The Neumann gap of a polyomino of 13 squares

· A · · · ·
B C D · E ·
F G H I J K
· L M · · ·

With ∂ψ/∂n = 0 on the boundary of these 13 unit squares, the continuum −∇² has λ₁ = 0. Bound λ₂. Where does the comparison with a graph lose?

Bounds are rounded outwards (lower ones down, upper ones up). Widths come from the printed bounds.

Let m be the mean of ψ on a square. Over adjacent pairs, Σ(m − m′)² ≤ ∫|∇ψ|², and the variance within the squares is at most ∫|∇ψ|²/π². Adding the variances between and within them gives 1/λ₂ ≤ 1/a + 1/π², where a is the gap of the squares' graph Laplacian.

Dropping BF, CG and LM leaves a tree. Join every pair of squares by its path. By Cauchy–Schwarz, 13/a is at most the largest total length of the paths through one link.

link | smaller side | sizes | each side's summed distances to it | total length
DH | ABCD | 4, 9 | 5, 15 | 4×9 + 9×5 + 4×15 = 141
HI | EIJK | 4, 9 | 5, 15 | 4×9 + 9×5 + 4×15 = 141
CD | ABC | 3, 10 | 2, 24 | 3×10 + 10×2 + 3×24 = 122
IJ | EJK | 3, 10 | 2, 24 | 3×10 + 10×2 + 3×24 = 122
GH | FGL | 3, 10 | 2, 19 | 3×10 + 10×2 + 3×19 = 107
AC | A | 1, 12 | 0, 35 | 12 + 35 = 47
BC | B | 1, 12 | 0, 35 | 12 + 35 = 47
EJ | E | 1, 12 | 0, 35 | 12 + 35 = 47
JK | K | 1, 12 | 0, 35 | 12 + 35 = 47
FG | F | 1, 12 | 0, 30 | 12 + 30 = 42
GL | L | 1, 12 | 0, 30 | 12 + 30 = 42
HM | M | 1, 12 | 0, 23 | 12 + 23 = 35

So a ≥ 13/141 and λ₂ ≥ 0.0913. The full Laplacian has the diagonal (1, 2, 4, 2, 1, 2, 4, 4, 2, 3, 1, 2, 2). With 0.16 taken off it, the pivots are 0.840, 1.84, 2.11, 1.37, 0.840, 1.11, 1.56, 1.48, 1.16, 0.790, −0.425, 0.968, 0.056. Only K's is negative, so a > 0.16 and λ₂ ≥ 0.157. From above, try a bilinear ψ with these corner values:

  · −10 −11   ·   ·   ·   ·
−11 −10  −8  −6  21  20   ·
−11 −10  −7  −1  16  21  24
−11  −9  −6   0  13  22  24
  ·  −7  −6  −5   ·   ·   ·

Summed from A to M, ∫|∇ψ|² = (24 + 6 + 40 + 166 + 84 + 16 + 60 + 222 + 1372 + 316 + 40 + 34 + 136)/6 = 1258/3, ∫ψ² = (3432 + 3972 + 2776 + 1168 + 13722 + 3790 + 2334 + 552 + 2446 + 11818 + 18652 + 1780 + 712)/36 = 33577/18 and ∫ψ = −1/4. Without its mean, ψ gives λ₂ ≤ 0.225. On triangles of diameter h, Crouzeix–Raviart elements with Liu's correction, and conforming linear ones, give these lower and upper bounds:

h | edges | lower | upper | width/upper | time
1 | 89 | 0.174 | 0.227 | 23% | 8 ms
1/2 | 334 | 0.187 | 0.209 | 11% | 20 ms
1/4 | 1292 | 0.1935 | 0.2017 | 4.1% | 30 ms
1/8 | 5080 | 0.1959 | 0.1991 | 1.6% | 0.2 s (also bounding λ₃ to λ₆)

Test each step on an accurate normalized trial state, of energy 0.1975 (uncertified). Its Σ(m − m′)² is 0.162, which is 82% of that energy. Its means carry 98.5% of the norm, and their Rayleigh quotient on the graph is 0.164, against a ≈ 0.161. The largest jumps in m are 0.25 at HI, 0.24 at IJ, 0.10 at GH and 0.10 at JK.